Confining the equilibrium size of ²Σ⁺ in three electrons on charges 2, 3/4 and 1/2 (line)

Three electrons move in the continuum around fixed point charges: X(1), X(2) and X(3) lie on a line in that order, with spacing R. In atomic units Ĥ = h₁ + h₂ + h₃ + 1/r₁₂ + 1/r₁₃ + 1/r₂₃ + C/R, with h = −∇²/2 − 2/r_X(1) − (3/4)/r_X(2) − (1/2)/r_X(3). Here C/R is the centres' exact repulsion, so C is (3/8)/1 + (3/2)/1 + 1/2 = 2.375. The point group is C∞v, of whose rotations about the z axis only multiples of 45° are used to sort the states. E(R) is the lowest level in ²Σ⁺ (totally symmetric). Where is its minimum, with the shape held fixed?

Bounds are rounded outwards (lower ones down, upper ones up), and each chord's constant term comes from its rounded slope. Gaps and the percentage come from the printed numbers, and the gaps are rounded up.

At each size, h is replaced by certified lower bounds on its levels, and 1/r₁₂ by the smaller (Q r₁₂ Q)⁻¹ on a set Q of orbital pairs. That is Bazley's lower bound on E, and it also gives a ρ below the next level. A normalized ψ of K correlated Gaussians gives the upper bound λ, with residual r = (Ĥ − λ)ψ. For a shift c that makes Ĥ + c positive, (Ĥ − E)(Ĥ − ρ)/(Ĥ + c) ≥ 0. This weighted form of Temple's inequality puts E within the gap μ(ρ + c)/(ρ − λ) of λ, for a certified μ ≥ ⟨r|(Ĥ + c)⁻¹|r⟩, rounded up far enough to cover the rounding of λ. An uncertified scan with a small basis locates the well and guides the choice of sizes. At R = 2.7, where ρ = −3.126 and c = 16.021:

K | λ | weighted gap
16 | −3.224 | 0.0148·12.895/0.098 ≤ 1.948
32 | −3.231 | 0.00527·12.895/0.105 ≤ 0.648
64 | −3.234 | 0.00146·12.895/0.108 ≤ 0.175
128 | −3.2347 | 0.000318·12.895/0.1087 ≤ 0.0378
256 | −3.23483 | 6.46×10⁻⁵·12.895/0.10883 ≤ 0.00766

The well's lowest upper bound is U = −3.23483, at R = 2.7. Other sizes, each with its own c, can do with fewer Gaussians where they lie well above that:

R | Bazley | ρ | K | λ | weighted gap | best lower bound L | seconds
0.45 | −1.4549 | −1.449 | 16 | −1.372 | no bound | −1.4549 | 23
0.95 | −2.9771 | −2.840 | 256 | −2.8966 | 0.000285·12.76/0.0566 ≤ 0.0643 | −2.9609 | 140
1.4 | −3.2209 | −3.014 | 256 | −3.1446 | 0.000164·12.79/0.1306 ≤ 0.0161 | −3.1607 | 130
1.7 | −3.2751 | −3.047 | 256 | −3.1989 | 0.000130·12.756/0.1519 ≤ 0.0110 | −3.2099 | 130
1.9 | −3.2947 | −3.084 | 256 | −3.2167 | 0.000111·12.866/0.1327 ≤ 0.0108 | −3.2275 | 130
2.7 | −3.3134 | −3.126 | 256 | −3.23483 | 6.46×10⁻⁵·12.895/0.10883 ≤ 0.00766 | −3.24249 | 130
4.2 | −3.2794 | −3.200 | 256 | −3.2215 | 3.07×10⁻⁵·13.135/0.0215 ≤ 0.0188 | −3.2403 | 110
4.7 | −3.2730 | −3.204 | 256 | −3.2168 | 2.51×10⁻⁵·13.191/0.0128 ≤ 0.0259 | −3.2427 | 120
5.5 | −3.2651 | −3.157 | 256 | −3.21085 | 1.76×10⁻⁵·13.312/0.05385 ≤ 0.00436 | −3.21521 | 120
6.3 | −3.2578 | −3.190 | 256 | −3.20663 | 1.25×10⁻⁵·13.334/0.01663 ≤ 0.01003 | −3.21666 | 120
7.2 | −3.2534 | −3.188 | 256 | −3.20332 | 8.20×10⁻⁶·13.383/0.01532 ≤ 0.00717 | −3.21049 | 110
8.3 | −3.2537 | −3.186 | 256 | −3.20053 | 6.40×10⁻⁶·13.428/0.01453 ≤ 0.00592 | −3.20645 | 110
9.7 | −3.2523 | −3.179 | 256 | −3.19810 | 4.81×10⁻⁶·13.477/0.01910 ≤ 0.00340 | −3.20150 | 120
11.5 | −3.2452 | −3.157 | 256 | −3.19595 | 3.82×10⁻⁶·13.537/0.03895 ≤ 0.00133 | −3.19728 | 120

Scaling lengths by R turns R²Ĥ into a kinetic energy plus R times a fixed potential, so R²E is concave and lies above its chords. Between sizes a and b, R²(E − U) is therefore at least its own chord less |U|(R − a)(b − R). Give each size with L > U the reach w = R√((L − U)/|U|), rounded down. By Cauchy–Schwarz, E stays above U between two sizes whose reaches add up to more than the step between them:

R | L − U | w | w + next w, against the step
0.45 | 1.77993 | 0.333 | 0.609 > 0.5
0.95 | 0.27393 | 0.276 | 0.487 > 0.45
1.4 | 0.07413 | 0.211 | 0.36 > 0.3
1.7 | 0.02493 | 0.149 | 0.2394 > 0.2
1.9 | 0.00733 | 0.0904 | —
2.7 | −0.00766 | no reach | —
4.2 | −0.00547 | no reach | —
4.7 | −0.00787 | no reach | —
5.5 | 0.01962 | 0.428 | 0.9 > 0.8
6.3 | 0.01817 | 0.472 | 1.096 > 0.9
7.2 | 0.02434 | 0.624 | 1.401 > 1.1
8.3 | 0.02838 | 0.777 | 1.761 > 1.4
9.7 | 0.03333 | 0.984 | 2.214 > 1.8
11.5 | 0.03755 | 1.23 | —

For small R, uniting the centres and dropping the electrons' repulsion (1s² 2s, charge 13/4) gives E ≥ −11.8828125 + 2.375/R, which is at least −0.01 up to R = 0.2. Its reach there is 0.199, and 0.532 > 0.25 joins it to R = 0.45. Over R ≤ 11.5, then, E is lowest between R = 1.9 and 5.5 (±49%), which proves a local minimum. The chords there, rounded down to R²E ≥ 16.81661 − 14.98310R, 36.70030 − 22.34743R, 64.40889 − 28.94471R and 78.93833 − 32.03608R, keep E above −3.3374, −3.4020, −3.2519 and −3.2504, so that minimum is in [−3.4020, −3.23483]. Reaching R = 11.5 from there costs at least 0.03755. Bazley's bounds alone do not exceed U on both sides, at these sizes.